A ring of 17 squares around 1/3 of a flux quantum

· · A · · ·
B C D E F ·
G H ○ I J K
L M N O P Q

A flux f = 1/3 threads the hole ○, and the lettered unit squares are field-free, with Neumann walls. Bound the lowest eigenvalue λ₁ of the continuum magnetic Laplacian.

Bounds, including those on the difference between two levels, are rounded outwards (lower ones down, upper ones up). Gaps and that difference come from the printed bounds.

For an upper bound, let ψ have constant modulus, and let its phase change only across the strips from the hole to the outside: N of length 1; AD and GH of length 2; IJK of length 3. They add like resistors, to Σ1/length = 7/3, so λ₁ ≤ (2π/3)²/(17×7/3) ≤ 0.111.

From below, split ψ into its means on the squares and a remainder, which costs at least π². That gives 1/λ₁ ≤ 1/a + 1/π², where a is the lowest level of the squares' graph Laplacian, with the phase 2π/3 on MN. Less 0.0372, that matrix has these Gaussian pivots:

square | neighbours | diagonal | pivot
A | D | 0.9628 | 0.963
B | C G | 1.9628 | 1.963
C | B D H | 2.9628 | 2.453
D | A C E | 2.9628 | 1.517
E | D F I | 2.9628 | 2.303
F | E J | 1.9628 | 1.529
G | B H L | 2.9628 | 2.309
H | C G M | 2.9628 | 1.691
I | E J O | 2.9628 | 2.381
J | F I K P | 3.9628 | 2.596
K | J Q | 1.9628 | 1.578
L | G M | 1.9628 | 1.338
M | H L N | 2.9628 | 1.019
N | M O | 1.9628 | 0.981
O | I N P | 2.9628 | 1.482
P | J O Q | 2.9628 | 1.416
Q | K P | 1.9628 | 0.00032

All 17 are positive, so a > 0.0372 and λ₁ ≥ 0.0370. On Crouzeix–Raviart triangles of diameter h:

h | edges | Liu's bound | linear Ritz | gap/Ritz | time
1 | 114 | 0.0405 | 0.0527 | 23% | 10 ms
1/2 | 432 | 0.0437 | 0.0487 | 10% | 20 ms
1/4 | 1680 | 0.0451 | 0.0471 | 4.2% | 40 ms
1/8 | 6624 | 0.04568 | 0.04647 | 1.7% | 0.2 s

Given Liu's bound on a higher level, Lehmann–Goerisch with quartic elements encloses two.

f | graph bound | given | λ₁ | λ₂ | strips' bound
1/16 | 0.00135 | λ₃ ≥ 0.599 | 0.001704 to 0.001705 | 0.2375 to 0.2376 | 3π²/7616 ≤ 0.00389
1/8 | 0.00542 | λ₃ ≥ 0.603 | 0.006785 to 0.006786 | 0.2278 to 0.2279 | 3π²/1904 ≤ 0.0156
1/4 | 0.0212 | λ₃ ≥ 0.616 | 0.02657 to 0.02658 | 0.1939 to 0.1940 | 3π²/476 ≤ 0.0623
1/3 | 0.0370 | λ₃ ≥ 0.625 | 0.04607 to 0.04608 | 0.1652 to 0.1653 | 4π²/357 ≤ 0.111
3/8 | 0.0461 | λ₃ ≥ 0.628 | 0.05725 to 0.05726 | 0.1504 to 0.1505 | 27π²/1904 ≤ 0.140
7/16 | 0.0604 | λ₃ ≥ 0.631 | 0.07453 to 0.07454 | 0.1294 to 0.1295 | 21π²/1088 ≤ 0.191
1/2 | 0.0696 | λ₃ ≥ 0.633 | 0.08513 to 0.08514 | 0.1175 to 0.1176 | 3π²/119 ≤ 0.249

At f = 1/2 they avoid crossing by 0.0323 to 0.0325, and the lower quartic state has these probabilities, in percent and uncertified:

   ·    ·  5.4    ·    ·    ·
 1.0  1.8  4.9  8.5 10.9    ·
 0.4  0.4    ○  8.6 11.2 13.1
 0.1  0.1  2.3  7.2 11.0 13.1